Bosons with three-body repulsion on the breathing pyrochlore lattice at fixed chemical potential: moment bootstrap

Each site of the infinite breathing pyrochlore lattice (up and down tetrahedra share corners) holds any number of bosons, n = b†b. A site has 3 up bonds and 3 down bonds.
H = −Σ_up (b_i†b_j + h.c.) − ¼ Σ_down (b_i†b_j + h.c.) + (3/2) Σ n_i(n_i − 1) + ¼ Σ n_i(n_i − 1)(n_i − 2) − 2 Σ n_i.
Bound e, the lowest energy per site over all particle numbers.

Bounds and proved ranges are rounded outwards (lower ends down, upper ends up). Gaps come from the rounded bounds.

For a first lower bound, dropping (b_i − b_j)†(b_i − b_j) ≥ 0 from every bond leaves (3/2)n(n − 1) + ¼n(n − 1)(n − 2) − (23/4)n on each site. For n = 0, 1, 2, … this convex function starts 0, −23/4, −17/2, −27/4, 1, so e ≥ −17/2.

Trial states give the upper bounds −5.886 from a mean-field product with ⟨n⟩ = 1.83 and |⟨b⟩| = 1.28; −6.026 from a product of clusters of 4 sites.

The bootstrap works with the moments of a large periodic lattice's ground state, which stays a ground state when averaged over the space group, complex conjugation and the global phase. Let 1 be a neighbour of site 0 across an up bond and 2 be a neighbour across a down bond, and average over the choices. Then
e = −2⟨n⟩ + (3/2)⟨b†²b²⟩ + ¼⟨b†³b³⟩ − 3⟨b₀†b₁⟩ − ¾⟨b₀†b₂⟩.
Minimizing this under constraints that the ground state obeys gives a lower bound. For any operators O, the matrix ⟨O†O′⟩ is positive (positivity), and ⟨[H, O]⟩ = 0 (stationarity). As no O can lower the energy, the matrix G(O, O′) = ½⟨O†[H, O′] + O′†[H, O]⟩ is positive too (stability). For example,
G(b, b) = 2⟨n⟩ − 3⟨b†²b²⟩ − ¾⟨b†³b³⟩ + 3⟨b₀†b₁⟩ + ¾⟨b₀†b₂⟩
G(b†, b†) = −2 + 4⟨n⟩ + (21/4)⟨b†²b²⟩ + ¾⟨b†³b³⟩ − 3⟨b₀†b₁⟩ − ¾⟨b₀†b₂⟩
G(n, n) = 3⟨b₀†b₁⟩ + ¾⟨b₀†b₂⟩
G(b², b²) = ⟨b†²b²⟩ − (15/2)⟨b†³b³⟩ − (3/2)⟨b†⁴b⁴⟩ + 6⟨b₀†²b₀b₁⟩ + (3/2)⟨b₀†²b₀b₂⟩
G(b†b², b†b²) = −⟨b†²b²⟩ − 10⟨b†³b³⟩ − (27/4)⟨b†⁴b⁴⟩ − ¾⟨b†⁵b⁵⟩ + 6⟨b₀†²b₀b₁⟩ + (3/2)⟨b₀†²b₀b₂⟩ + 3⟨b₀†³b₀²b₁⟩ + ¾⟨b₀†³b₀²b₂⟩
G(b†², b†²) = −2 + 41⟨n⟩ + 62⟨b†²b²⟩ + (39/2)⟨b†³b³⟩ + (3/2)⟨b†⁴b⁴⟩ − 12⟨b₀†b₁⟩ − 3⟨b₀†b₂⟩ − 6⟨b₀†²b₀b₁⟩ − (3/2)⟨b₀†²b₀b₂⟩
G(b, b†b²) = −⟨b†²b²⟩ − (9/2)⟨b†³b³⟩ − ¾⟨b†⁴b⁴⟩ + 3⟨b₀†²b₀b₁⟩ + ¾⟨b₀†²b₀b₂⟩

The first rung is positivity for the operators 1, b₀², b₀³, and b, b† and n on site 0 and its 6 neighbours. Later rungs add stationarity and stability, which grow with the moments in use, and these groups of operators with their adjoints (not counting any that the first rung has):
hops (12 operators): b_i†b_j, n_j on bonds at site 0
far (36 operators): b within two steps
cubics (62 operators): b_i, n_i b_i, n_i b_j, b_i†b_j² on the hops' bonds
pairs (25 operators): b_i², b_i b_j there
quartics (37 operators): b_i†²b_i², b_i†²b_i b_j, n_i n_j there
integers: ⟨O†(n₀ − m)(n₀ − m − 1)O′⟩ is positive, for m = 0…3 and O of degree 2 or less
Each dual certificate is checked in interval arithmetic. Its residual is controlled by a priori bounds ⟨b†ᵏbᵏ⟩ ≤ 3.0, 5.6, 9.6, 18, … for k = 1, 2, …, which follow from G(bᵏ, bᵏ) ≥ 0.

Each row keeps the earlier constraints. Where there was a choice, the first column shows the gap that each candidate would leave, and the best was taken. Gaps to −6.026 are relative to the size of the best trial state's hopping energy, which is 6.22.
gap if added | added | moments | largest matrix | e ≥ | gap | seconds (other candidates excluded)
– | first rung | 11 | 8 | −8.761 | 44% | 0.02
– | stationarity and stability | 30 | 8 | −8.761 | 44% | 0.03
hops 15%, far 44%, cubics 4.2%, pairs 44%, quartics 36%, integers 40% | cubics | 114 | 38 | −6.289 | 4.2% | 0.1
hops 2.3%, far 3.8%, pairs 4.2%, quartics 3.0%, integers 4.2% | hops | 208 | 38 | −6.171 | 2.3% | 0.2
far 2.1%, pairs 2.3%, quartics 2.3%, integers 2.3% | far | 303 | 56 | −6.155 | 2.1% | 0.4
pairs 2.1%, quartics 1.9%, integers 2.1% | quartics | 486 | 57 | −6.145 | 1.9% | 0.7
pairs 1.9%, integers 1.9% | pairs | 534 | 57 | −6.144 | 1.9% | 0.9
– | integers | 538 | 57 | −6.143 | 1.9% | 1
The last rung has 37 stationarity equations. Its gap is 3.0% without cubics, 2.8% without hops, 2.2% without far, 2.1% without quartics, 2.1% without stability and still 1.9% without any one of pairs, stationarity or integers.

Some optimal moments of the first and last rungs follow. They are uncertified, and quantities at an optimum use their unrounded values. Extremizing a moment on the last rung, with the energy held below the best trial state's, proves a range for it. A dash marks a first-rung moment that isn't in e.
moment | first rung | last rung | proved range
⟨n⟩ | 2.42 | 1.86 | 1.63 to 1.98
⟨b†²b²⟩ | 3.42 | 2.30 | 1.71 to 2.65
⟨b₀†b₁⟩ | 2.42 | 1.69 | 1.50 to 1.80
⟨b₀†b₂⟩ | 2.42 | 1.62 | 1.30 to 1.76
⟨n₀n₁⟩ | – | 3.32 | 2.53 to 3.77
⟨b†³b³⟩ | 0.00 | 1.68 | 1.00 to 2.36
The density is strictly between 1 and 2, which excludes a Mott insulator of integer filling. In all, −6.143 ≤ e ≤ −6.026. Fitted to the last rung's moments, the operator A ≈ b₀ + 0.25n₀b₀ − 0.28 Σ_up b_j − 0.076 Σ_down b_j + 0.03n₀ Σ_up b_j + 0.044n₀ Σ_down b_j − 0.17 Σ_up n_j b_j + 0.015 Σ_down n_j b_j has ⟨A†A⟩ = 0.0024 before rounding, against 1.9 for its first term alone, so its square is a nearly tight constraint.

With stationarity, stability, cubics, hops and far added, at other chemical potentials:
coefficient of Σ n | e ≥ | trial state's e | ⟨n⟩
−1/2 | −3.63 | −3.51 | 1.26 to 1.64
−5/4 | −4.83 | −4.70 | 1.45 to 1.83
−11/4 | −7.62 | −7.47 | 1.79 to 2.17
−7/2 | −9.20 | −9.05 | 1.95 to 2.33